A donor in a flat parabolic dot and a perpendicular magnetic field

The confinement has ω_x = 0.25 and ω_y = 2, and B = 3 lies along z. In effective atomic units and without spin, H = ½(p + A)² + 0.03125x² + 2y² − 1/r, with A = (−(8/3)y, (1/3)x). Enclose E, the lowest level with odd parity under (x, y) → (−x, −y), in the 2D continuum.

Bounds, including intermediate ones, are rounded outwards (lower ones down, upper ones up). Gaps and percentages come from the printed numbers.

Expanded, H = H₀ − 1/r with H₀ = ½p² + (25/288)x² + (50/9)y² + (1/3)x p_y − (8/3)y p_x. Its normal modes have Ω⁴ − 13.0625Ω² + 0.25 = 0, or Ω = 0.13844 and 3.6116, with one quantum of 0.13844 for the odd parity. So its spectrum in the sector starts at E₀ ≈ 2.013.

By the diamagnetic inequality, 0.445(p + A)² − 1/r ≥ −2/0.89. The rest of H is at least 0.4821, so E ≥ −1.7651. Giving 0.175p² to the attraction puts its level n = 3/2 at −(2/9)/0.35. Then H₀ − 0.175p² has Ω⁴ − (5249/576)Ω² + 1.929e-4 = 0, or Ω = 0.0046009 and 3.0187, with one quantum of 0.0046009 for the odd parity, so it's at least 1.5162. Together, E ≥ 0.8812. From above, the trial function r e^(−λr) with n, m = 3/2, −1 has ⟨H⟩ = 0.5λ² − (2/3)λ − 1.5 + (8125/576)/λ², and λ = 2.5 gives E ≤ 2.2153.

To prove E ≥ ε, show that H − ε has no negative eigenvalue. For a share t of the kinetic energy, write H − ε = [t(p² + λ²)/2 − 1/r] + W. The bracket is diagonal in the Sturmians, which are Coulomb functions with the common exponent λ and ⟨1/r⟩ = 1. Its entries are tλn − 1, with n = radial nodes + |m| + ½, so only the first few are negative. If W ≥ 0, then W ≥ WP(PWP)⁻¹PW for any projector P (Aronszajn), and with P on a few Sturmians that leaves a finite matrix.

Now P takes all Sturmians with n ≤ N. The upper bound is Rayleigh–Ritz's in the same shells, with its own λ, and both are checked in interval arithmetic.
N | functions | λ | t | lower | upper | gap/binding | seconds, given λ
3/2 | 2 | 1.8 | 0.36 | 0.91 | 1.80 | 0.90 | 0.01
5/2 | 4 | 2.1 | 0.291 | 0.967 | 1.45 | 0.49 | 0.01
7/2 | 8 | 2.1 | 0.287 | 0.982 | 1.17 | 0.19 | 0.02
11/2 | 18 | 2.1 | 0.283 | 0.993 | 1.046 | 0.053 | 0.02
15/2 | 32 | 2.1 | 0.281 | 1.004 | 1.0251 | 0.021 | 0.02
21/2 | 60 | 4 | 0.107 | 1.0160 | 1.02030 | 0.0043 | 0.03
29/2 | 112 | 5 | 0.072 | 1.01934 | 1.019666 | 3.3e-4 | 0.03
41/2 | 220 | 5 | 0.07206 | 1.0196362 | 1.01963922 | 3.0e-6 | 0.3
57/2 | 420 | 6 | 0.051 | 1.0196390272 | 1.0196390362 | 9.1e-9 | 0.3
With E₀ ≈ 2.01344450132, the binding energy obeys 0.9938054651 ≤ E₀ − E ≤ 0.9938054742, and relative gaps use its lower end. The earlier lower bounds fall short of the best upper one by 280% (diamagnetic inequality) and 14% (shared kinetic energy).

Keeping only the lowest angular momenta, at N = 29/2 and the same λ, with t searched afresh:
max abs(m) | its weight in ψ at N = 57/2 (uncertified) | lower | upper
1 | 0.9571 | 0.88 | 1.25
3 | 0.0365 | 0.965 | 1.078
5 | 0.0054 | 0.998 | 1.034
7 | 8.0e-4 | 1.0120 | 1.0226
9 | 1.3e-4 | 1.0173 | 1.02024

The best Ritz function's moments (uncertified), with the first trial's in brackets, are ⟨1/r⟩ ≈ 1.22 (1.67), ⟨x²⟩ ≈ 1.01 (0.400), ⟨y²⟩ ≈ 0.232 (0.400) and ⟨L_z⟩ ≈ −0.525 (−1.00).

Other levels, bounded the same way:
sector | level | lower | upper | level − E ≥ | ≤
even m | 1 | −1.44010 | −1.44009 | −2.45974 | −2.45972

Varying B:
B | E₀ | binding at least | at most
1.05 | 1.463 | 0.71635 | 0.71636
2.1 | 1.711 | 0.85663 | 0.85664
3 | 2.013 | 0.99380 | 0.99381
4.2 | 2.490 | 1.17651 | 1.17652